Onsager's lower bound for Tc³⁹⁺

Tc³⁹⁺ (beryllium-like technetium) has 4 electrons and a fixed nucleus, with H = Σᵢ(−½∇ᵢ² − 43/rᵢ) + W (continuum, nonrelativistic, atomic units), where W sums 1/rᵢⱼ over 6 pairs. Bound its lowest energy E by replacing W with a one-electron potential.

Bounds are rounded outwards (lower ones down, upper ones up). Gaps and percentages come from the printed numbers.

The Hartree–Fock determinant 1s² 2s² ¹S gives E ≤ −2244.5. Its repulsion, 66.0, is a spherical Hartree energy of 100.6 less X = 34.6 for exchange and self-interaction. Dropping W leaves hydrogenic shells with 2 and 2 electrons, so E ≥ −43²(2/2 + 2/8) ≥ −2311.3.

Smear each electron into a unit cloud ∝ exp(−|x − xᵢ|²/s²). By Newton's theorem two clouds repel by at most 1/rᵢⱼ, and the 4 clouds minus any screening charge σ have positive Coulomb energy, a square that we drop. If σ is a sum of Gaussians with charges q and radii a,

W ≥ Σᵢu(rᵢ) − D,  u(r) = Σq erf(r/√(a² + s²))/r − 1/(√(2π)s),  D = ΣΣqq′/√(π(a² + a′²)).

The electrons are now independent, so E is at least the sum of the 4 lowest levels of −½∇² − 43/r + u, less D. One Gaussian, with q = 3.8, a = 0.091 and s = 0.059, makes u = 3.8 erf(r/√0.011762)/r − 1/(0.059√(2π)) and D = 3.8²/(0.091√(2π)) ≤ 63.31. Sturm counts bound the levels from below, per electron: 1s² −893.39, 2s² −212.17, so E ≥ −2211.12 − 63.31 ≥ −2274.5.

Mean radii run from 0.035 to 0.14, so let each electron take, at each r, the allowed s that makes u largest. Each row refits the parameters (the first four rows start from the later ones), and its gap is measured from −2244.5.

Gaussians in σ | total charge | allowed widths | E ≥ | gap | gap/X | seconds
1 | 3.8 | 0.059 | −2274.5 | 30.0 | 0.867 | 0.5
2 | 3.98 | 0.057 | −2274.1 | 29.6 | 0.855 | 0.3
2 | 3.99 | 0.036, 0.087 | −2269.7 | 25.2 | 0.728 | 0.3
2 | 3.99 | 0.034, 0.062, 0.1 | −2269.0 | 24.5 | 0.708 | 0.2
1 | 3.43 | all | −2270.1 | 25.6 | 0.740 | 0.3
2 | 3.94 | all | −2268.2 | 23.7 | 0.685 | 0.3

Of the first row's gap, more Gaussians alone remove 1.3%, free widths alone 15%, and both 21%.

With the single width 0.057, (q, a) = (1.72, 0.063), (2.26, 0.13) gives D ≤ 64.78 and, per electron, the lower bounds 1s² −892.63, 2s² −212.01, so E ≥ −2209.28 − 64.78 ≥ −2274.1.

The last row's (q, a) = (1.82, 0.04), (2.12, 0.14) gives D ≤ 75.75 (the unrounded sum of self-energies near 33.0, 12.8 and a cross term near 29.9). At a few radii, with one term for each Gaussian and the smeared electron's self-energy last, adding the terms as rounded:

r | best s | u(r) | screened charge 43 − ru
0.02 | 0.030 | 39.0 + 16.6 − 13.3 = 42.3 | 42.2
0.05 | 0.041 | 28.5 + 15.8 − 9.7 = 34.6 | 41.3
0.1 | 0.068 | 16.9 + 13.5 − 5.9 = 24.5 | 40.6
0.2 | 0.12 | 8.9 + 9.3 − 3.3 = 14.9 | 40.0

Its lowest levels, beside those of the bare nucleus:

subshell | electrons | −43²/2n² | level ≥ | running sum
1s | 2 | −925 | −886.05 | −1772.10
2s | 2 | −231 | −210.15 | −2192.40

So E ≥ −2192.40 − 75.75 ≥ −2268.2, and the gap of 23.7 is 1.1% of the upper bound's size and 36% of the repulsion. Deleting each Gaussian in turn, without refitting, costs 21 and 13.

Evaluating each step in the determinant splits the gap (uncertified):

source | first row | last row
smearing | 19.98 | 13.78
square: clouds about their mean | 9.44 | 9.72
square: that mean minus σ | 0.36 | 0.03
the rest: orbital relaxation, mesh and rounding | 0.22 | 0.17

The hole energy, u minus the potential of σ, stands in for exchange. Per electron:

orbital | ⟨r⟩ | s there | exchange | hole energy | ratio
1s | 0.035 | 0.034 | −13.8 | −18.8 | 1.4
2s | 0.14 | 0.090 | −3.56 | −7.09 | 2.0

Summed over the determinant's electrons, hole energies overshoot exchange by 10 and 7.1 in shells n = 1 and 2. The gap is 11% of the 2s orbital's binding energy, 208.